Relaxation of a shock in a biased exclusion process with up to 2 particles a site

A particle hops from a site with a to a neighbour with b at rate u(a)v(b) times 4/5 to the right and 1/5 to the left, where u(1…2) = 1, 1 and v(0…1) = 1, 1. Detailed balance makes minus the generator similar to a symmetric H = Σhᵢ on the infinite chain. Bound Δ, the infimum of its positive spectrum over finite changes to the empty chain, the full chain and the kink that is empty on the left and full on the right.

All bounds are rounded outwards (lower ones down, upper ones up). The percentage width comes from the printed bounds, as does the percentage after “more than”, which is rounded up.

By occupations, minus the generator has these nonzero blocks on one bond:
01 10 (and 1 more with this spectrum): [[1,−1], [−4,4]]/5, eigenvalues 0, 1
02 11 20: [[1,−1,0], [−4,5,−1], [0,−4,4]]/5, eigenvalues 0, 3/5, 7/5
The largest eigenvalue of any block is at most 7/5. The slowest blocks on two bonds are
001 010 100 (and 1 more with this spectrum): [[1,−1,0], [−4,5,−1], [0,−4,4]]/5, eigenvalues 0, 3/5, 7/5
002 011 020 101 110 200 (and 1 more with this spectrum): [[1,−1,0,0,0,0], [−4,6,−1,−1,0,0], [0,−4,5,0,−1,0], [0,−4,0,5,−1,0], [0,0,−4,−4,9,−1], [0,0,0,0,−4,4]]/5, characteristic polynomial x(x − 1)(25x² − 50x + 17)(25x² − 75x + 42), eigenvalues 0, (5 − 2√2)/5, (15 − √57)/10, 1, (5 + 2√2)/5, …
012 021 102 111 120 201 210: [[2,−1,−1,0,0,0,0], [−4,5,0,−1,0,0,0], [−4,0,5,−1,0,0,0], [0,−4,−4,10,−1,−1,0], [0,0,0,−4,5,0,−1], [0,0,0,−4,0,5,−1], [0,0,0,0,−4,−4,8]]/5, characteristic polynomial x(x − 1)²(625x⁴ − 3750x³ + 7725x² − 6300x + 1636), eigenvalues 0, 0.489, 1 (×2), 1.16, 1.84, …

Upper bounds. A lone particle or hole has the band w(1 − (4/5)cos k), with w = 1, so Δ ≤ 1/5. A kink's sector has exactly one zero mode, so by min–max the second level of any truncation is at least Δ. The configurations …0022…, …001122…, …0010122…, …002022…, …0012122… give [[1,−1,0,0,0], [−4,7,−1,−1,−1], [0,−4,7,0,0], [0,−4,0,6,0], [0,−4,0,0,7]]/5, whose lowest level is about 0.0382 and whose second is at most 0.780. A droplet, a few particles in the empty chain or holes in the full one, has no zero mode, so its first level counts. It is taken up to translation, at k = 0. Keeping more and more configurations, and leaving out sectors that repeat a last bound:
sector of | configurations kept | Δ ≤ | seconds, including any abandoned larger truncations
…0022… | 5, 19, 147 | 0.780, 0.380, 0.234 | 0.9
…00122… | 6, 22, 164 | 0.801, 0.470, 0.271 | 0.7
…00200… | 3, 5, 9, 15, 31 | 0.443, 0.382, 0.363, 0.361, 0.361 | 0.04
…002100… | 8, 19, 53, 134, 526 | 0.575, 0.497, 0.480, 0.479, 0.479 | 1

Lower bounds. Let εₘ be the least nonzero level of m consecutive terms with open ends. Terms more than 1 apart commute, so their products are ≥ 0, and ‖h‖ ≤ 7/5. Squaring the block and adding its translates, as Knabe did, then gives Δ ≥ (mεₘ − 7/5)/(m − 1). Gosset and Mozgunov's weights j(m + 1 − j) on the terms give (28/27)(ε₆ − 3/20) at m = 6. More flexibly, a semidefinite program makes Σᵢⱼhᵢhⱼ/(m − |i − j|) − γΣhᵢ/m + Y⊗1 − 1⊗Y ≥ 0 on the block, where Y acts on the excited states of m − 1 terms, within each class of strings that they connect. Over all translates Y cancels and only distant products are missing, so H² ≥ γH and Δ ≥ γ.
m | largest matrix | εₘ ≥ | particles in it | Knabe | Gosset–Mozgunov | unknowns in Y | γ | seconds
2 | 7 | 0.4343 | 2 | none | none | 5 | 0.176 | 0.03
3 | 19 | 0.3433 | 4 | none | none | 57 | 0.1938 | 0.06
4 | 51 | 0.2993 | 4 | none | 0.0229 | 513 | 0.1979 | 0.3
5 | 141 | 0.2708 | 6 | none | 0.0774 | 4355 | 0.1985 | 18
6 | 393 | 0.2536 | 6 | 0.0243 | 0.107 | – | not run | 0.4

What mattered at m = 4. Each version of that inequality is limited by a worst block state (uncertified), whose products at distance 0, 1, … add up to about the best γ, in units of its energy. With Y = 0 it has 16, 34, 34, 16% of its energy on successive terms (averaged over degenerate states), whereas Y forces equal shares.
version | % of its energy in the leading parts of h, by particles n on the bond | products by distance | γ
Y = 0 | n = 1: 34, n = 3: 34, n = 2: 32 | 0.894, −0.777, ≈0, ≈0 | 0.117
no products beyond distance 1 | n = 1: 39, n = 3: 39, n = 2: 22 | 0.928, −0.735 | 0.1930
full | n = 1: 43, n = 3: 43, n = 2: 14 | 0.950, −0.754, 0.001, 0.0001 | 0.1979

So 0.1985 ≤ Δ ≤ 1/5, a width of 0.75% of the upper bound. No kink or droplet has a positive level more than 0.75% below the lower of the lone particle's and hole's bands.